The mixture A₅B₂C₂ in a two-dimensional trap, with Gaussian forces

Five bosons A of mass 2, two bosons B of mass 6 and two bosons C of mass 1 move in ℝ², each with p²/2m + ½mx² (ħ = ω = 1). A pair at distance r has V = −exp(−r²/4) for AA, V = −1.5 exp(−r²/4) for AB, V = −2 exp(−r²/4) for AC, V = 0.5 exp(−r²/4) for BB, V = −2 exp(−r²/4) for BC and V = 0.5 exp(−r²/4) for CC. E is the ground-state energy.

Bounds, including those on the pairs' levels, are rounded outwards (lower ones down, upper ones up). The gap and percentages come from the printed numbers.

The total mass is 10 + 12 + 2 = 24. Post's identity makes H − 1 a sum of pair terms ½wp² + ½kr² + V, with k = mm′/24 and w = (m + m′)²/(24mm′). Bazley's projection certifies their levels.
pair | number | k | w | √(wk) | first order | level ≥
AA | 10 | 1/6 | 1/6 | 0.1667 | 0.1667 − 0.8000 | −0.6820
AB | 10 | 1/2 | 2/9 | 0.3333 | 0.3333 − 1.2857 | −0.9891
AC | 10 | 1/12 | 3/16 | 0.1250 | 0.1250 − 1.4545 | −1.5711
BB | 1 | 3/2 | 1/6 | 0.5000 | 0.5000 + 0.4615 | 0.9601
BC | 4 | 1/4 | 49/144 | 0.2917 | 0.2917 − 1.5484 | −1.3813
CC | 1 | 1/24 | 1/6 | 0.08333 | 0.0833 + 0.3333 | 0.3027
So E ≥ 1 − 10 × 0.6820 − 10 × 0.9891 − 10 × 1.5711 + 0.9601 − 4 × 1.3813 + 0.3027 = −35.6844.

The internal kinetic energy of A₅, B₂ and C₂ can be reshared, since any normalized mix of pᵢ − P/N, pⱼ − P′/N′ and two species' relative momentum is conjugate to r, with P and P′ their total momenta. A share s from N bosons of total mass M gives like pairs w = 4s/M, and n unlike pairs √w = Σ√(s(N − 1)²/Mn) + √((M + M′)²/24MM′n). A gives 0.414 (was 5/12) to AA, 0.336 (was 1/2) to AB and 0.25 (was 1/12) to AC; B gives 0.549 (was 5/12) to AB, 0.251 (was 1/2) to BB and 0.2 (was 1/12) to BC; C gives 0.665 (was 5/12) to AC, 0.325 (was 1/2) to BC and 0.01 (was 1/12) to CC (1.3 s to optimize).
pair | w, rounded down | √(wk) | first order | level ≥
AA | 0.414 × 2/5 ≥ 0.16560 | 0.1661 | 0.1661 − 0.8005 | −0.6829
AB | [√(0.336 × 4/25) + √(0.549 × 1/120) + √(121/7200)]² ≥ 0.18415 | 0.3034 | 0.3034 − 1.3024 | −1.0336
AC | [√(0.25 × 4/25) + √(0.665 × 1/20) + √(3/100)]² ≥ 0.30863 | 0.1604 | 0.1604 − 1.3503 | −1.4575
BB | 0.251 × 1/3 ≥ 0.083666 | 0.3543 | 0.3543 + 0.4721 | 0.8253
BC | [√(0.2 × 1/48) + √(0.325 × 1/8) + √(49/576)]² ≥ 0.31111 | 0.2789 | 0.2789 − 1.5639 | −1.4070
CC | 0.01 × 2 ≥ 0.020000 | 0.02887 | 0.0289 + 0.4262 | 0.2590
Now E ≥ 1 − 10 × 0.6829 − 10 × 1.0336 − 10 × 1.4575 + 0.8253 − 4 × 1.4070 + 0.2590 = −35.2837.

From above take exp(−½Σar²), with a = 0.31 for AA, 0.76 for AB, 0.28 for AC, 1.5 for BB, 0.49 for BC and 0.03 for CC. A pair has ⟨r²⟩ = R and ⟨exp(−r²/4)⟩ = (1 + R/4)^(−1), where R is its resistance in a network of conductances a. Modes within A have stiffness 5 × 0.31 + 2 × 0.76 + 2 × 0.28 = 3.63, within B have stiffness 5 × 0.76 + 2 × 1.5 + 2 × 0.49 = 7.78 and within C have stiffness 5 × 0.28 + 2 × 0.49 + 2 × 0.03 = 2.44. Energies are rounded up.
pair | R | (1/2)a(1/m + 1/m′) | (1/2)kR | ⟨V⟩ | all such pairs
AA | 2/3.63 ≈ 0.55096 | 0.15500 | 0.04592 | −0.87893 | −6.78010
AB | (4/5)/3.63 + (1/2)/7.78 + 1/8.753 ≈ 0.3989 | 0.25334 | 0.09973 | −1.36397 | −10.10900
AC | (4/5)/3.63 + (1/2)/2.44 + 1/4.3582 ≈ 0.65476 | 0.21000 | 0.02729 | −1.71867 | −14.81380
BB | 2/7.78 ≈ 0.25707 | 0.25000 | 0.19281 | 0.46981 | 0.91262
BC | (1/2)/7.78 + (1/2)/2.44 + 1/4.006154 ≈ 0.518801 | 0.28584 | 0.06486 | −1.77038 | −5.67872
CC | 2/2.44 ≈ 0.8197 | 0.03000 | 0.01708 | 0.41497 | 0.46205
With the centre of mass, E ≤ −35.0069.

So −35.2837 ≤ E ≤ −35.0069. The gap 0.2768 is 0.58% of the trial state's Σ|⟨V⟩| = 47.6, and resharing closed 59% of Post's. Gaussians of the unrounded widths overshoot the reshared levels by totals of 0.0017 for AA, 0.0018 for AB, 0.0180 for AC, 0.0001 for BB, 0.0053 for BC and 0.1852 for CC, leaving 0.0647 for the trial state's extra kinetic energy and rounding. Attraction wins, as E is below the free 9. Without the trap this state has internal energy −38.205 or less, so some of the atoms bind by themselves.

Changing only AB gives:
V for AB | A's share to AB | Post | reshared | upper
1.5 exp(−r²/4) | 0.024 | −10.479 | −9.058 | −8.284
−0.75 exp(−r²/4) | 0.268 | −28.996 | −28.504 | −28.209
−3 exp(−r²/4) | 0.44 | −49.333 | −48.993 | −48.730